The 3dδ level of NC¹²⁺ at R = 2 bohr

An electron in ℝ³ has H = −½Δ − 7/r_A − 6/r_B in atomic units, with A and B fixed 2 apart. In ξ = (r_A+r_B)/2 and η = (r_B−r_A)/2, 3dδ has axial angular momentum m = 2, no node in ξ and no node in η. We enclose the 3dδ eigenvalue E.

Bounds are rounded outwards (lower ones down, upper ones up). Gaps and percentages come from the printed numbers, unless stated otherwise.

At R = 0 the level is the 3d state of charge 13, at −169/18. At large R, 3dδ becomes A's n = 3 parabolic state with n₁ = 0, n₂ = 0, at −49/18.

With E = −(1/2)p², 2r_Ar_B(H−E) splits into
X = −∂(ξ²−1)∂ + 4/(ξ²−1) + p²(ξ²−1) − 26ξ on ξ > 1 and Y = −∂(1−η²)∂ + 4/(1−η²) + p²(1−η²) − 2η on |η| < 1.
Let α be X's lowest eigenvalue, and β Y's lowest. Both grow with p, and they cancel at the p of 3dδ. So any p and λ with α ≥ λ ≥ −β prove E ≥ −(1/2)p², and the reverse inequalities prove the reverse.

For a lower bound take p = 3.4 and λ = −14.8, and put ν = 26/2p = 65/17 and x = 6.8(ξ−1). Expand in Laguerre functions, f = x e^(−x/2) Σ cₖLₖ⁽²⁾(x), whose squared norms go as the binomials C(k+2,2). X is the diagonal 13.6(k+3/2) − ν(ν−1) − 26, plus D†D with D = x d/dx + x/2 − 48/17, minus 13.6/(x+13.6). D†D is a sum of squares that link neighbouring k. The last term is −1 plus more squares, since f²x/(x+13.6) is the minimum of (f−d)² + xd²/13.6 over a second series d with coefficients dₖ. Dropping the squares that reach k ≥ 2 can only lower X + 14.8. It leaves a diagonal tail ≥ 24.6 and this form, exact in the proof and rounded here:
−2.596c₀² + 33.01c₁² + (1.824c₀ + 3c₁)² + (c₀ − d₀)² + 3(c₁ − d₁)² + 0.2206(d₀ − d₁)².
Gaussian elimination, here and below on the exact form, gives the pivots 1.22 (d₀), 0.910 (c₀), 3.14 (d₁), 11.0 (c₁). Each negative one counts an eigenvalue under λ, and with no negative pivot, α ≥ −14.8.

On series Σ (2l+1)uₗPₗ⁽²⁾(η) of associated Legendre functions, Y − 14.8 has the form Σ C(l+2,4)[(2l+1)(l²+l−16.8)uₗ² + 2(l+3)(uₗ−uₗ₊₁)² + 11.56(l+3)(l+4)(uₗ−uₗ₊₂)²/(2l+3)]. Dropping the squares that reach l ≥ 6 leaves a tail ≥ 25.2 and this symmetric 4×4 band matrix:
l | diagonal | to l+1 | to l+2 | pivot
2 | 5.543 | −10 | −49.54 | 5.54
3 | 171.7 | −60 | −269.7 | 154
4 | 751.5 | −210 | – | 164
5 | 5562 | – | – | 3725
With no negative pivot, β ≥ 14.8 and E ≥ −(1/2)(3.4)² ≥ −5.78.

For an upper bound keep every square, but set the coefficients with k ≥ 2 or l ≥ 6 to zero, which can only raise α and β. At p = 3.34, λ = −15.1 and ν = 650/167, X + 15.1 gives
−3.117c₀² + 30.73c₁² + (1.892c₀ + 3c₁)² + 3(0.8922c₁)² + (c₀ − d₀)² + 3(c₁ − d₁)² + 0.2246(d₀ − d₁)² + 0.8982d₁²,
which is about −2.1 at (d₀, c₀, d₁, c₁) = (5, 7, 0, −1), so α < −15.1. Y − 15.1 gives Σ C(l+2,4)[(2l+1)(l²+l−17.1)uₗ² + 2(l+3)(uₗ−uₗ₊₁)² + 11.1556(l+3)(l+4)(uₗ−uₗ₊₂)²/(2l+3)], which is about −19 at (u₂, u₃, u₄, u₅) = (25, 2, 1, 0). So β < 15.1 and E < −5.57.

Keeping N Laguerre and L Legendre terms, and tuning p, gives these bounds on E. The spreads are the distances between the two bounds on α, and on β, at the true p.
N | L | α spread | β spread | lower | upper | gap/(−E) | time
0 | 0 | – | – | −10.9 | none | – | 6 ms
2 | 2 | 0.04 | 10 | −9.46 | −5.52 | 70% | 6 ms
2 | 4 | 0.04 | 0.4 | −5.699 | −5.600 | 1.8% | 7 ms
2 | 6 | 0.04 | 0.001 | −5.6112 | −5.6021 | 0.16% | 8 ms
3 | 6 | 4×10⁻⁶ | 0.001 | −5.60433 | −5.60406 | 0.0048% | 6 ms
3 | 8 | 4×10⁻⁶ | 2×10⁻⁶ | −5.6040734 | −5.6040720 | 2.5×10⁻⁵% | 7 ms
4 | 10 | 3×10⁻⁸ | 1×10⁻⁹ | −5.6040723016 | −5.6040722956 | 1.1×10⁻⁷% | 7 ms
The first row, with no squares, solves 6p + 13/p − 169/p² = 23. With long cuts but one whole group of squares omitted, the bound is −9.44 without p²(1−η²) (68% too low), −6.13 without D†D (9.4% too low), −6.00 without 2(1−η) (7.1% too low) and −5.649 without the differences of the dₖ (0.80% too low).

Uncertified, the eigenfunctions of X and Y for 3dδ have ⟨ξ⟩ = 1.576, ⟨ξ²⟩ = 2.585, ⟨η⟩ = 0.196 and ⟨η²⟩ = 0.219. So ⟨1/r_A⟩ = (1.576 + 0.196)/(2.585 − 0.219) = 0.749, ⟨1/r_B⟩ = (1.576 − 0.196)/(2.585 − 0.219) = 0.583. Their unrounded values give ⟨−½Δ⟩ = 3.14 and, by the virial theorem, dE/dR = 1.2.

Going through the united atom's n = 3 shell, cuts that reach a gap of 0.01% before rounding give:
level | ξ, η nodes | p | N | L | E
3sσ | 2, 0 | 3.0 | 5 | 7 | [−4.5994, −4.5992]
3pσ | 1, 1 | 3.8 | 4 | 8 | [−7.3269, −7.3268]
3pπ | 1, 0 | 3.2 | 4 | 7 | [−5.0106, −5.0105]
3dσ | 0, 2 | 4.5 | 3 | 9 | [−10.194, −10.192]
3dπ | 0, 1 | 4.0 | 3 | 8 | [−7.9540, −7.9539]
3dδ | 0, 0 | 3.3 | 3 | 6 | [−5.6044, −5.6040]
This proves 3dσ < 3dπ < 3pσ < 3dδ < 3pπ < 3sσ.